The 5gφ level of LiHe⁴⁺ at R = 4 bohr

An electron in ℝ³ has H = −½Δ − 3/r_A − 2/r_B in atomic units, with A and B fixed 4 apart. In ξ = (r_A+r_B)/4 and η = (r_B−r_A)/4, 5gφ has axial angular momentum m = 3, no node in ξ and one node in η. We enclose the 5gφ eigenvalue E.

Bounds are rounded outwards (lower ones down, upper ones up). Gaps and percentages come from the printed numbers, unless stated otherwise.

At R = 0 the level is the 5g state of charge 5, at −1/2. 4fφ and 5gφ never cross, so at large R they end at −9/32 (n = 4 on A) and −9/50 (n = 5 on A), 5gφ with parabolic numbers n₁ = 0, n₂ = 1. The united-atom series −1/2 + (1/825)R² estimates −0.4806, without proof.

With E = −(1/8)p², 2r_Ar_B(H−E) splits into
X = −∂(ξ²−1)∂ + 9/(ξ²−1) + p²(ξ²−1) − 20ξ on ξ > 1 and Y = −∂(1−η²)∂ + 9/(1−η²) + p²(1−η²) − 4η on |η| < 1.
Let α be X's lowest eigenvalue, and β Y's second. Both grow with p, and they cancel at the p of 5gφ. So any p and λ with α ≥ λ ≥ −β prove E ≥ −(1/8)p², and the reverse inequalities prove the reverse.

For a lower bound take p = 1.96 and λ = −22.7, and put ν = 20/2p = 250/49 and x = 3.92(ξ−1). Expand in Laguerre functions, f = x^(3/2) e^(−x/2) Σ cₖLₖ⁽³⁾(x), whose squared norms go as the binomials C(k+3,3). X is the diagonal 7.84(k+2) − ν(ν−1) − 20, plus D†D with D = x d/dx + x/2 − 201/49, minus 17.64/(x+7.84). D†D is a sum of squares that link neighbouring k. The last term is −9/4 plus more squares, since f²x/(x+7.84) is the minimum of (f−d)² + xd²/7.84 over a second series d with coefficients dₖ. Dropping the squares that reach k ≥ 3 can only lower X + 22.7. It leaves a diagonal tail ≥ 18.7 and this form, exact in the proof and rounded here:
−4.799c₀² + 12.16c₁² + 108.8c₂² + (2.602c₀ + 4c₁)² + 4(1.602c₁ + 5c₂)² + 2.25(c₀ − d₀)² + 9(c₁ − d₁)² + 22.5(c₂ − d₂)² + 1.148(d₀ − d₁)² + 5.740(d₁ − d₂)².
Gaussian elimination, here and below on the exact form, gives the pivots 3.40 (d₀), 2.73 (c₀), 15.3 (d₁), 5.34 (c₁), 25.1 (d₂), 36.1 (c₂). Each negative one counts an eigenvalue under λ, and with no negative pivot, α ≥ −22.7.

On series Σ (2l+1)uₗPₗ⁽³⁾(η) of associated Legendre functions, Y − 22.7 has the form Σ C(l+3,6)[(2l+1)(l²+l−26.7)uₗ² + 4(l+4)(uₗ−uₗ₊₁)² + 3.8416(l+4)(l+5)(uₗ−uₗ₊₂)²/(2l+3)]. Dropping the squares that reach l ≥ 8 leaves a tail ≥ 45.3 and this symmetric 5×5 band matrix:
l | diagonal | to l+1 | to l+2 | pivot
3 | −51.00 | −28 | −23.90 | −51.0
4 | 5.915 | −224 | −176.0 | 21.3
5 | 3017 | −1008 | −744.7 | 939
6 | 21252 | −3360 | – | 11737
7 | 96400 | – | – | 93193
With one negative pivot, β ≥ 22.7 and E ≥ −(1/8)(1.96)² ≥ −0.4802.

For an upper bound keep every square, but set the coefficients with k ≥ 3 or l ≥ 8 to zero, which can only raise α and β. At p = 1.95, λ = −22.8 and ν = 200/39, X + 22.8 gives
−5.020c₀² + 11.12c₁² + 105.8c₂² + (2.628c₀ + 4c₁)² + 4(1.628c₁ + 5c₂)² + 10(0.6282c₂)² + 2.25(c₀ − d₀)² + 9(c₁ − d₁)² + 22.5(c₂ − d₂)² + 1.154(d₀ − d₁)² + 5.769(d₁ − d₂)² + 17.31d₂²,
which is about −12 at (d₀, c₀, d₁, c₁, d₂, c₂) = (10, 17, −2, −5, 0, 1), so α < −22.8. Y − 22.8 gives Σ C(l+3,6)[(2l+1)(l²+l−26.8)uₗ² + 4(l+4)(uₗ−uₗ₊₁)² + 3.8025(l+4)(l+5)(uₗ−uₗ₊₂)²/(2l+3)]:
l | diagonal | to l+1 | to l+2 | pivot
3 | −51.94 | −28 | −23.66 | −51.9
4 | −2.176 | −224 | −174.2 | 12.9
5 | 2978 | −1008 | −737.1 | −465
6 | 23483 | −3360 | – | 53105
7 | 111517 | – | – | 112543
With 2 negative pivots, β < 22.8 and E < −0.4753.

Keeping N Laguerre and L Legendre terms, and tuning p, gives these bounds on E. The spreads are the distances between the two bounds on α, and on β, at the true p.
N | L | α spread | β spread | lower | upper | gap/(−E) | time
0 | 0 | – | – | −0.728 | none | – | 6 ms
2 | 3 | 0.7 | 3 | −0.540 | −0.473 | 14% | 9 ms
3 | 5 | 0.005 | 0.005 | −0.47844 | −0.47827 | 0.036% | 7 ms
4 | 7 | 9×10⁻⁶ | 2×10⁻⁶ | −0.47830842 | −0.47830823 | 4.0×10⁻⁵% | 7 ms
5 | 9 | 1×10⁻⁷ | 2×10⁻¹⁰ | −0.4783082995 | −0.4783082970 | 5.2×10⁻⁷% | 7 ms
The first row, with no squares, solves 8p + 10/p − 100/p² = 6.25. With long cuts but one whole group of squares omitted, the bound is −0.556 without 4(1−η) (16% too low), −0.543 without D†D (14% too low), −0.538 without p²(1−η²) (12% too low) and −0.496 without the differences of the dₖ (3.7% too low). The estimate −0.4806 was 0.48% too low.

Uncertified, the eigenfunctions of X and Y for 5gφ have ⟨ξ⟩ = 2.646, ⟨ξ²⟩ = 7.525, ⟨η⟩ = 0.009 and ⟨η²⟩ = 0.276. So ⟨1/r_A⟩ = (1/2)(2.646 + 0.009)/(7.525 − 0.276) = 0.183, ⟨1/r_B⟩ = (1/2)(2.646 − 0.009)/(7.525 − 0.276) = 0.182. Their unrounded values give ⟨−½Δ⟩ = 0.435 and, by the virial theorem, dE/dR = 0.011.

Changing the number of η nodes from 1, cuts that reach a gap of 0.01% before rounding give:
level | ξ, η nodes | p | N | L | E
4fφ | 0, 0 | 2.3 | 3 | 5 | [−0.63582, −0.63580]
5gφ | 0, 1 | 2.0 | 4 | 6 | [−0.47831, −0.47830]
6hφ | 0, 2 | 1.7 | 4 | 6 | [−0.34773, −0.34769]
7iφ | 0, 3 | 1.4 | 5 | 7 | [−0.25725, −0.25724]
8kφ | 0, 4 | 1.3 | 6 | 8 | [−0.19676, −0.19675]